Counting the bound states of a Gaussian shell

In the continuum in three dimensions, H = −∇² + V(r) (ħ = 1, mass ½), with V(r) = −10e^(−(r − 2)²). For E = 0 and −4, limit the number N(ℓ) of levels below E with angular momentum ℓ, and the total Σ(2ℓ + 1)N(ℓ).

Limits and their constants are rounded outwards to the digits shown (lower ones down, upper ones up), before being turned into whole counts. The tables' limits and the percentages come from the printed numbers.

In t = ln r, N(ℓ) counts the levels of −d²/dt² − q below −λ², where λ = ℓ + ½ and q = r²(E − V). At E = 0, q = 10r²e^(−(r − 2)²), which peaks at r ≈ 2.4. As q ≤ 49.1 ≤ 7.5², only ℓ ≤ 6 can count (Hardy). Each nodal interval needs its own share of ∫q₊^p dt, where q₊ = max(q, 0) (Bargmann for p = 1, otherwise Glaser–Martin–Grosse–Thirring):
∫q₊ dt ≈ 35.458, times 1/2, gives N ≤ 17.73/λ
∫q₊² dt ≈ 1190.6, times 3/16, gives N ≤ 223.3/λ³
∫q₊⁴ dt ≈ 1998800, times 945/8192, gives N ≤ 230600/λ⁷
Solvable wells in t, with y ∝ r^b, give both limits. Morse's c + A(2y − y²) has ⌈(√A − √(λ² − c))/|b| − ½⌉ levels. Pöschl and Teller's c + Ay/(1 + y)² has ⌈(√(A + b²/4) − 2√(λ² − c))/b − ½⌉ levels. A negative count means none. Interval arithmetic proves:
(a) Aimed at ℓ = 4, y = r/2.4 allows q ≥ −193.94 + 240(2y − y²), so N ≥ ⌈14.991 − √(λ² + 193.94)⌉.
(b) Aimed at ℓ = 0, y = (r/2.6)³ allows q ≥ −1.3 + 45(2y − y²), so N ≥ ⌈1.736 − √(λ² + 1.3)/3⌉.
(c) Aimed at ℓ = 4, y = (r/2.3)⁶ allows q ≤ 4.88 + 204y/(1 + y)², so N ≤ ⌈1.933 − √(λ² − 4.88)/3⌉ for λ² > 4.88.
(d) Aimed at ℓ = 0, y = (r/2.4)⁴ allows q ≤ 0.01 + 200y/(1 + y)², so N ≤ ⌈3.071 − √(λ² − 0.01)/2⌉.
The table has the three integral limits that depend on λ, which are to be rounded down, and the lettered ones, which are to be rounded up. Then come the range that all the limits prove, and the true N from a validated node count.
ℓ | p=1 | p=2 | p=4 | (a) | (b) | (c) | (d) | proved | N
0 | 35.5 | 1790 | 29600000 | 1.05 | 1.32 | none | 2.83 | 2–3 | 2
1 | 11.9 | 66.2 | 13500 | 0.98 | 1.10 | none | 2.33 | 2–3 | 2
2 | 7.10 | 14.3 | 378 | 0.84 | 0.82 | 1.55 | 1.83 | 1–2 | 2
3 | 5.07 | 5.21 | 35.9 | 0.63 | 0.50 | 1.03 | 1.33 | 1–2 | 1
4 | 3.94 | 2.46 | 6.18 | 0.35 | 0.18 | 0.63 | 0.83 | 1 | 1
5 | 3.23 | 1.35 | 1.52 | 0.01 | −0.14 | 0.26 | 0.33 | 1 | 1
6 | 2.73 | 0.82 | 0.48 | −0.38 | −0.47 | −0.10 | −0.17 | 0 | 0
The total, 45, is bracketed by 2 + 6 + 5 + 7 + 9 + 11 = 40 and 3 + 9 + 10 + 14 + 9 + 11 = 56. For ℓ ≤ 6, Bargmann alone allows 224, and all the integrals 167. Numerically, as λ rises from ½, N drops at λ ≈ 3.062 and 5.789. These have Σλ ≈ 8.851 and Σλ³ ≈ 222.71, which are 50% and 99.7% of their Lieb–Thirring limits, 17.73 and 223.3.

At E = −4, q = 10r²e^(−(r − 2)²) − 4r², which peaks at r ≈ 2.3 and vanishes at 1.04 and 2.96. As q ≤ 27.31 ≤ 5.5², only ℓ ≤ 4 can count. The integrals are about 13.901, 278.00 and 148710, so N ≤ 6.951/λ, 52.13/λ³ and 17160/λ⁷.
(a) Aimed at ℓ = 0, y = (r/2.3)^(5/2) allows q ≥ −12.55 + 37(2y − y²), so N ≥ ⌈1.933 − 2√(λ² + 12.55)/5⌉.
(b) Aimed at ℓ = 3, y = (r/2.2)⁸ allows q ≤ 5.28 + 96y/(1 + y)², so N ≤ ⌈0.823 − √(λ² − 5.28)/4⌉ for λ² > 5.28.
(c) Aimed at ℓ = 0, y = (r/2.1)⁸ allows q ≤ 0.05 + 172y/(1 + y)², so N ≤ ⌈1.214 − √(λ² − 0.05)/4⌉.
ℓ | p=1 | p=2 | p=4 | (a) | (b) | (c) | proved | N
0 | 13.91 | 418 | 2200000 | 0.50 | none | 1.11 | 1–2 | 1
1 | 4.64 | 15.5 | 1010 | 0.39 | none | 0.85 | 1 | 1
2 | 2.79 | 3.34 | 28.2 | 0.19 | 0.58 | 0.60 | 1 | 1
3 | 1.99 | 1.22 | 2.67 | −0.06 | 0.17 | 0.35 | 0–1 | 1
4 | 1.55 | 0.58 | 0.46 | −0.36 | −0.14 | 0.10 | 0 | 0
The total, 16, is bracketed by 1 + 3 + 5 = 9 and 2 + 3 + 5 + 7 = 17.